Building the Kantorovich potential of four electrons on 9 sites of a simple cubic lattice

A finite lattice model has four electrons, at most one per site. The sites are A (0,0,0), B (0,0,1), C (0,0,2), D (1,0,2), E (0,1,2), F (1,1,2), G (2,1,2), H (1,2,2), J (0,1,3). The Coulomb pair energy 120/r is rounded to w = 120, 85, 69, 60, 54, 49, 40, 38 at squared distances r² = 1, 2, 3, 4, 5, 6, 9, 10. The mean occupations are ρ = A 0.2, B 0.3, C 0.6, D 0.3, E 0.9, F 0.6, G 0.2, H 0.3, J 0.6. A plan is a mixture of configurations (lists of occupied sites) with these means, and V is the least mean repulsion of any plan. No quantum state with these occupations has less.

The pair energies are
    B   C   D   E   F   G   H   J
A 120  60  54  54  49  40  40  38
B     120  85  85  69  49  49  54
C         120 120  85  54  54  85
D              85 120  85  60  69
E                 120  60  85 120
F                     120 120  85
G                          85  54
H                              69

Given any potential u on the sites, call a configuration's repulsion minus its sum of u its net energy. If c is the lowest of the 126 net energies, averaging gives V ≥ c + Σ u_i ρ_i. Start from the Hartree potential Σ_{j≠i} w_ij ρ_j, rounded: u = A 209, B 296, C 321, D 333, E 315, F 337, G 265, H 280, J 286. The lowest is BDHJ, with c = 386 − 296 − 333 − 280 − 286 = −809, so V ≥ −809 + 1217.4 = 408.4.

If every lowest configuration has at most k electrons in a set S, but ρ(S) > k, raising u on S by δ gains δ(ρ(S) − k), until a fuller configuration ties. Each step scans many sets for an S with a large gain. It lists the configurations that are lowest, then one that ties with them soonest and its present net energy. A site written twice counts double, and is raised by 2δ.
1. S = CEF has ρ = 2.1 but gets none from BDHJ. ACFJ has 2 there, at 402 − 209 − 321 − 337 − 286 = −751, so δ = 58/2 = 29. Now u = (209, 296, 350, 333, 344, 366, 265, 280, 286), c = −809, V ≥ 469.3.
2. S = EJ has ρ = 1.5 but gets 1 from ACFJ, BDHJ. BEGJ has 2 there, at 422 − 296 − 344 − 265 − 286 = −769, so δ = 40. Now u = (209, 296, 350, 333, 384, 366, 265, 280, 326), c = −849, V ≥ 489.3.
3. S = CDEF has ρ = 2.4 but gets at most 2 from ACFJ, BDHJ, BEGJ. CDEH has 3 there, at 524 − 350 − 333 − 384 − 280 = −823, so δ = 26. Now u = (209, 296, 376, 359, 410, 392, 265, 280, 326), c = −901, V ≥ 499.7.
4. S = EFGHJ has ρ = 2.6 but gets 2 from ACFJ, CDEH. BEFJ has 3 there, at 533 − 296 − 410 − 392 − 326 = −891, so δ = 10. Now u = (209, 296, 376, 359, 420, 402, 275, 290, 336), c = −921, V ≥ 505.7.
5. S = G has ρ = 0.2 but gets none from ACFJ, BEFJ, CDEH. DEGJ has 1 there, at 473 − 359 − 420 − 275 − 336 = −917, so δ = 4. Now u = (209, 296, 376, 359, 420, 402, 279, 290, 336), c = −921, V ≥ 506.5.
6. S = ABCEG has ρ = 2.2 but gets 2 from ACFJ, BEFJ, CDEH, DEGJ. ACEF has 3 there, at 488 − 209 − 376 − 420 − 402 = −919, so δ = 2. Now u = (211, 298, 378, 359, 422, 402, 281, 290, 336), c = −925, V ≥ 506.9.
7. S = CEFGHJ has ρ = 3.2 but gets 3 from ACEF, ACFJ, BEFJ, CDEH, DEGJ. CEFG has 4 there, at 559 − 378 − 422 − 402 − 281 = −924, so δ = 1. Now u = (211, 298, 379, 359, 423, 403, 282, 291, 337), c = −928, V ≥ 507.1.
8. S = AEFGHHJ has ρ = 3.1 but gets 3 from ACEF, ACFJ, BEFJ, CDEH, CEFG, CEGJ, DEGJ. DEHJ has 4 there, at 488 − 359 − 423 − 291 − 337 = −922, so δ = 6. Now u = (217, 298, 379, 359, 429, 409, 288, 303, 343), c = −946, V ≥ 507.7.

The lowest configurations can now be mixed into ρ, and such a plan attains the bound:
probability | configuration | repulsion | sum of u
0.3 | BEFJ | 85 + 69 + 54 + 120 + 120 + 85 = 533 | 1479
0.2 | CDEH | 120 + 120 + 54 + 85 + 60 + 85 = 524 | 1470
0.1 | ACEF | 60 + 54 + 49 + 120 + 85 + 120 = 488 | 1434
0.1 | ACFJ | 60 + 49 + 38 + 85 + 85 + 85 = 402 | 1348
0.1 | CEFG | 120 + 85 + 54 + 120 + 60 + 120 = 559 | 1505
0.1 | CEGJ | 120 + 54 + 85 + 60 + 120 + 54 = 493 | 1439
0.1 | DEHJ | 85 + 60 + 69 + 85 + 120 + 69 = 488 | 1434
Hence V = 0.3·533 + 0.2·524 + 0.1·488 + 0.1·402 + 0.1·559 + 0.1·493 + 0.1·488 = 507.7, which is 101.01 below the mean field, Σ_{i<j} w_ij ρ_i ρ_j = 608.71. Relative to that 101.01, the gap was 98% initially, 18% after step 2, 2.0% after step 4, 0.79% after step 6 and 0.59% after step 7.

An error in the potential leaves the bound valid, at this price:
change | a lowest configuration | change in c | change in Σ u_i ρ_i | loss
u_E + 5 | ACEF | −5 | 4.5 | 0.5
u_E − 5 | ACFJ | 0 | −4.5 | 4.5
u_F + 5 | ACEF | −5 | 3 | 2
u_F − 5 | CDEH | 0 | −3 | 3
u_B + 5 | BEFJ | −5 | 1.5 | 3.5
u_B − 5 | ACEF | 0 | −1.5 | 1.5
u_H + 5 | CDEH | −5 | 1.5 | 3.5
u_H − 5 | ACEF | 0 | −1.5 | 1.5